A quantum dot of six unit cubes in two layers

Layer 1:
· · A
B C D

Layer 2:
· · ·
E F ·

Layers are stacked along z, with x to the right and y up the page. Bound the lowest eigenvalue λ of the continuum −∇² in the union of A to F, with ψ = 0 on its surface. Which shared faces matter most to the lower bound?

Bounds are rounded outwards (lower ones down, upper ones up). Gaps and losses come from the printed bounds.

Enlarging the dot lowers λ, so the enclosing 3×2×2 box gives λ ≥ π²(1/9 + 1/4 + 1/4) ≥ 6.031. The ball of the same volume 6, with a radius just under 1.1273, lies lower too (Faber–Krahn), so λ ≥ π²/1.1273² ≥ 7.766. Along a wall-to-wall chord of length ℓ, the kinetic energy is at least π²/ℓ² per unit probability. Summed over the axis-parallel chords through a point, 1/ℓ² is 1/9 + 1/4 + 1 = 49/36 in B, C and D; 1/4 + 1/4 + 1 = 3/2 in E and F; 1/4 + 1 + 1 = 9/4 in A. So λ ≥ 49π²/36 ≥ 13.43.

A plane section, which costs at least its own lowest level (certified separately), can replace two of the chords. Each cube then pays for its section and for the chord normal to it.

normal | sections and their lower bounds | a cheapest cube | λ ≥
x | AD, BE, CF 12.33 | B: 12.33 + π²/9 | 13.42
y | BCDEF 4.69; A 19.73 | D: 4.69 + π²/4 | 7.15
z | ABCD 9.35; EF 12.33 | B: 9.35 + π²/4 | 11.81

The inscribed 2×1×2 box BCEF gives λ ≤ 3π²/2 ≤ 14.81. A better trial state mixes the normalized ground states of two boxes, each extended by zero: u₁ on BCEF (2×1×2, level 14.81) and u₂ on BCD (3×1×1, level 20.84). Where they overlap, (∫uᵢuⱼ, ∫∇uᵢ·∇uⱼ) is (0.486, 6.54) for u₁u₂. These are rounded to the safe side, and ψ = 10u₁ + u₂ has ∫ψ² ≥ 110.72 and ∫|∇ψ|² ≤ 1632.64, so λ ≤ 14.75.

Hersch's method gives each shared face its own number p, and adds p∫ψ² over that face to the energy on one side and −p∫ψ² on the other, which changes nothing in total. Each cube then separates into intervals with these Robin coefficients at their ends (∞ at walls), and λ is at least the lowest cube's level. The table gives each interval's two coefficients and its ground state, with rounded constants and coordinates measured within the cube, and adds up the exact levels, each rounded down.

cube | x ends: ground state | y | z | level ≥
A | (∞, ∞): sin(πx) | (−2.37, ∞): sinh(2.33(1−y)) | (∞, ∞): sin(πz) | 9.86 − 5.41 + 9.86 = 14.31
B | (∞, −0.2): sin(1.43x) | (∞, ∞): sin(πy) | (∞, −0.03): sin(1.55z) | 2.05 + 9.86 + 2.40 = 14.31
C | (0.2, 1.34): cos(1.08x − 0.18) | (∞, ∞): sin(πy) | (∞, 0.45): sin(1.81z) | 1.16 + 9.86 + 3.29 = 14.31
D | (−1.34, ∞): sinh(1.05(1−x)) | (∞, 2.37): sin(2.36y) | (∞, ∞): sin(πz) | −1.10 + 5.56 + 9.86 = 14.32
E | (∞, −0.26): sin(1.39x) | (∞, ∞): sin(πy) | (0.03, ∞): sin(1.59(1−z)) | 1.91 + 9.86 + 2.52 = 14.29
F | (0.26, ∞): sin(1.72(1−x)) | (∞, ∞): sin(πy) | (−0.45, ∞): sin(1.22(1−z)) | 2.96 + 9.86 + 1.47 = 14.29

Hence λ ≥ 14.29, set by E and F, which beats the planes' 13.42. Subdividing tightens this. Each row below uses the optimal p on its grid for the lower bound, and Rayleigh–Ritz with piecewise triquadratic functions for the upper one. Graded parts grow as 1:3:5 from both ends.

parts per side | numbers p | functions | lower | upper | gap/upper | time
1 | 6 | 13 | 14.31 | 14.75 | 3.0% | 10 ms
2 equal | 96 | 219 | 14.41 | 14.64 | 1.6% | 40 ms
4 equal | 960 | 2359 | 14.488 | 14.555 | 0.46% | 0.2 s
4 graded | 960 | 2359 | 14.504 | 14.559 | 0.38% | 0.2 s
6 graded | 3456 | 8723 | 14.523 | 14.547 | 0.16% | 1.2 s

The undivided cubes give 14.31 with optimal p. Here one face at a time is held at p = 0, a plain Neumann cut, and the others are re-optimized.

face | size of its best p | λ ≥ | loss
C–D | 1.35 | 13.92 | 0.39
A–D | 2.37 | 14.06 | 0.25
C–F | 0.45 | 14.10 | 0.21
E–F | 0.26 | 14.27 | 0.04
B–C | 0.20 | 14.29 | 0.02
B–E | 0.03 | 14.31 | <0.01

The largest p, 2.37 at A–D, isn't the most needed: its two cubes hold 1.8% of the best trial state, and those of C–D hold 32%.